Gap of an XYZ ferromagnet at its factorizing field on the kagome lattice

Spins ½ sit on the kagome lattice (each site has 4 neighbours). H sums a term h over the bonds: P + (1/2)Q, where P projects on 2|↑↑⟩ − 3|↓↓⟩ and Q on the singlet. Bound the least nonzero level Δ in the limit of large tori.

All bounds are rounded outwards (lower ones down, upper ones up). The percentage width comes from the printed bounds.

In Pauli matrices, h = 3/8 − (37/104)XX′ + (11/104)YY′ + (1/8)ZZ′ − (5/52)(Z + Z′). The two uniform products of |↑⟩ ± (√6/3)|↓⟩ have zero energy, and overlap by 1/5 per site.

Upper bounds. Call one ground state's spin 0 and the orthogonal spin 1. Then h gives 01 the energy 37/52 and 11 the energy 1/13, with amplitude 11/52 for 01 ↔ 10 and −√6/13 for 01 ↔ 11. Waves of a few flips become orthogonal to both ground states on large tori. One flip spread evenly over all sites costs 4 × 12/13 = 48/13. The normalized uniform waves of one flip and two on bonds have the matrix [[48/13,−4√3/13], [−4√3/13,62/13]], whose lowest level gives Δ ≤ 3.48. The best one-flip Bloch wave found gives Δ ≤ 2.43. Bloch waves of all configurations within 1, 2, 3 moves of one flip (9, 35, 152 per cell, 0.08 s) give 2.39, 2.39, 2.38, and 97.4% of the best one's weight is on single flips. Allowing up to 5 moves gains nothing in the first 3 digits.

Lower bounds come from H² ≥ γH. In H², products of disjoint bonds are ≥ 0, and adjacent ones obey {h,h′} ≥ −c(h + h′), with c set by the worse parity sector of three spins:
on ↓↑↑, ↑↓↑, ↑↑↓, ↓↓↓: h + h′ = [[29,−13,0,−24], [−13,26,−13,0], [0,−13,29,−24], [−24,0,−24,72]]/52, {h,h′} = [[416,−377,745,−1176], [−377,338,−377,624], [745,−377,416,−1176], [−1176,624,−1176,2592]]/2704, c = 0.2182 ≤ 0.219
Also (1/2)h ≤ h² ≤ h. So each bond is left with γ = 1/2 − 6 × 0.219 ≈ −0.81, which proves nothing.

Knabe's argument squares the star of bonds at each site, which counts each adjacent pair once and each h² twice. The star of 4 has gap ≥ 0.611 (a root of 2704x⁴ − 19240x³ + 45785x² − 41870x + 12504). Then each bond is left with γ = 0.611 + 0.611 − 1, and Δ ≥ 0.222.
The triangles of bonds have gap 55/52. Square each instead, correct the count of h², and pay c for the adjacent pairs left over. Then each bond is left with γ = 1 × 55/52 − 4 × 0.219, and Δ ≥ 0.181.

A semidefinite program instead splits H² − γH, sharing out its nearby products and each P and Q among clusters so that every cluster's operator is ≥ 0:
clusters added | shapes so far | unknown weights | Δ ≥ | seconds
three connected sites | 2 | 4 | 0.390 | 0.03
a site with its neighbours and all their mutual bonds | 3 | 13 | 1.02 | 0.06
loops of 3 and 6 sites | 4 | 18 | 1.10 | 0.07
all connected sets of 4 | 7 | 40 | 1.15 | 0.2
all connected sets of 5 | 15 | 137 | 1.54 | 0.4
two loops with a common bond, up to 7 sites | 16 | 163 | 2.14 | 0.6
Without the products of disjoint bonds, the last row would give 0.948.

So 2.14 ≤ Δ ≤ 2.38, a width of 10% of the upper bound.